The magnetization curve of the spin-(½, ½, 1) Heisenberg double comb

Each cell n ∈ ℤ has spins aₙ, bₙ and cₙ of lengths ½, ½ and 1 (ħ = 1), and

H = H₀ − h Sᶻ_total, with H₀ = Σₙ [bₙ·bₙ₊₁ + 1.5 (aₙ·bₙ + bₙ·cₙ)].

Bound M, the ground state's Sᶻ per cell, for h ≥ 0.

Bounds on energies, M and h are rounded outwards (lower ones down, upper ones up). Widths come from the printed bounds.

Let e(h) be the ground-state energy per cell. At h = 1.6, the translates of

K = 0.55 b₁·b₂ + 0.45 b₂·b₃ + 1.25 a₂·b₂ + 0.25 a₃·b₃ + 0.3 b₁·c₁ + 1.2 b₂·c₂ − 1.25 aᶻ₂ − 0.35 aᶻ₃ − 0.2 bᶻ₁ − 1.4 bᶻ₂ − 0.4 cᶻ₁ − 1.2 cᶻ₂

add up to H. The lowest sectors of K begin at −3.072 for total Sᶻ = ½ (66 states), −3.497 for 3/2 (47), −3.480 for 5/2 (23) and −3.373 for 7/2 (7). So e(1.6) ≥ −3.497.

Below, L ≤ e comes in the same way from clusters of up to ten spins, with optimized weights. These are separate certificates, which are not printed, and L(1.6) = −3.4737 improves on the bound from K. A matrix-product state with ⟨H₀⟩ ≤ ε and magnetization m (both rounded safely) gives e ≤ U = ε − hm, rounded up. Reversing all spins shows that M ≥ 0 for h > 0. A ground state at h is a trial state at h′, so (h′ − h)M ≤ U(h) − L(h′), and the best h′ on each side gives the last column. A cluster certificate proves M = 2 for h > 4.680.

h | ε | m | U | L | proved M
0 | −2.0072 | 0 | −2.0072 | −2.025 | within ±0.68
0.4 | −1.8651 | 1 | −2.2651 | −2.278 | 0.60 to 1.01
0.8 | −1.8651 | 1 | −2.6651 | −2.6702 | 0.967 to 1.011
1.2 | −1.8651 | 1 | −3.0651 | −3.0698 | 0.987 to 1.022
1.6 | −1.8651 | 1 | −3.4651 | −3.4737 | 0.99 to 1.10
2 | −1.6375 | 1.1159 | −3.8693 | −3.904 | 0.99 to 1.34
2.4 | −1.1772 | 1.3284 | −4.3653 | −4.404 | 1.15 to 1.50
2.8 | −0.8968 | 1.4369 | −4.9201 | −4.971 | 1.29 to 1.56
3.2 | −0.6671 | 1.5137 | −5.5109 | −5.562 | 1.38 to 1.63
3.6 | −0.4238 | 1.5852 | −6.1305 | −6.166 | 1.44 to 1.70
4 | −0.1155 | 1.6662 | −6.7803 | −6.808 | 1.53 to 1.80
4.4 | 0.3535 | 1.7774 | −7.467 | −7.497 | 1.64 to 1.90
4.8 | 1.375 | 2 | −8.225 | −8.225 | 2

The trial energy −1.8651 − h exceeds L(0.4) by at most 0.0129 and L(1.6) by at most 0.0086, so 1 − 0.0129/(h − 0.4) ≤ M ≤ 1 + 0.0086/(1.6 − h) in between. For 0.7 ≤ h ≤ 1.3, this keeps M within 0.957 to 1.029, where 1 is 1/2 of saturation. The trial state at h = 0.4 has, averaged over n, ⟨aᶻₙ⟩ = 0.394, ⟨bᶻₙ⟩ = −0.181, ⟨cᶻₙ⟩ = 0.787, ⟨bₙ·bₙ₊₁⟩ = −0.050, ⟨aₙ·bₙ⟩ = −0.403 and ⟨bₙ·cₙ⟩ = −0.807.

At h = 1.2, the rows 0.8 and 1.6 give (−2.6702 + 3.0651)/0.4 ≤ M ≤ (−3.0651 + 3.4737)/0.4. That interval depends on the cluster (a run of sites in the order a₁, b₁, c₁, a₂, …) as follows. The row b₁…b₃ beats the −3.497 of K on the same cluster, because K has simple weights in place of the optimal ones.

best of up to three clusters of each length, by the sum of both L | L(0.8) | L(1.6) | M(1.2) | width, as a part of saturation | time
b₁…b₂ | −3.143 | −3.689 | 0 to 1.56 | 78% | 0.04 s
b₁…c₂ | −2.72 | −3.521 | 0.86 to 1.14 | 14% | 0.07 s
a₁…c₂ | −2.711 | −3.511 | 0.88 to 1.12 | 12% | 0.07 s
b₁…b₃ | −2.683 | −3.49 | 0.95 to 1.07 | 6.0% | 0.3 s
b₁…c₃ | −2.676 | −3.478 | 0.972 to 1.033 | 3.1% | 0.7 s
a₁…c₃ | −2.6739 | −3.476 | 0.978 to 1.028 | 2.5% | 1 s
first table (up to 10 spins) | −2.6702 | −3.4737 | 0.987 to 1.022 | 1.8% | 2 s

The rounded table can't prove an exactly flat plateau, but it limits how wide one can be. A state of magnetization M has ⟨H₀⟩ ≥ L + hM for every row of the first table. To be a ground state it must lie at or below every trial energy, which is possible only between the fields listed here for chosen values of M.

M | ⟨H₀⟩ ≥ | lowest h | highest h
0 | −2.025 | 0 | (−1.8651 + 2.025)/1 ≤ 0.16
1 | −1.8698 | (−1.8698 + 2.0072)/1 ≥ 0.13 | (−1.6375 + 1.8698)/(1.1159 − 1) ≤ 2.01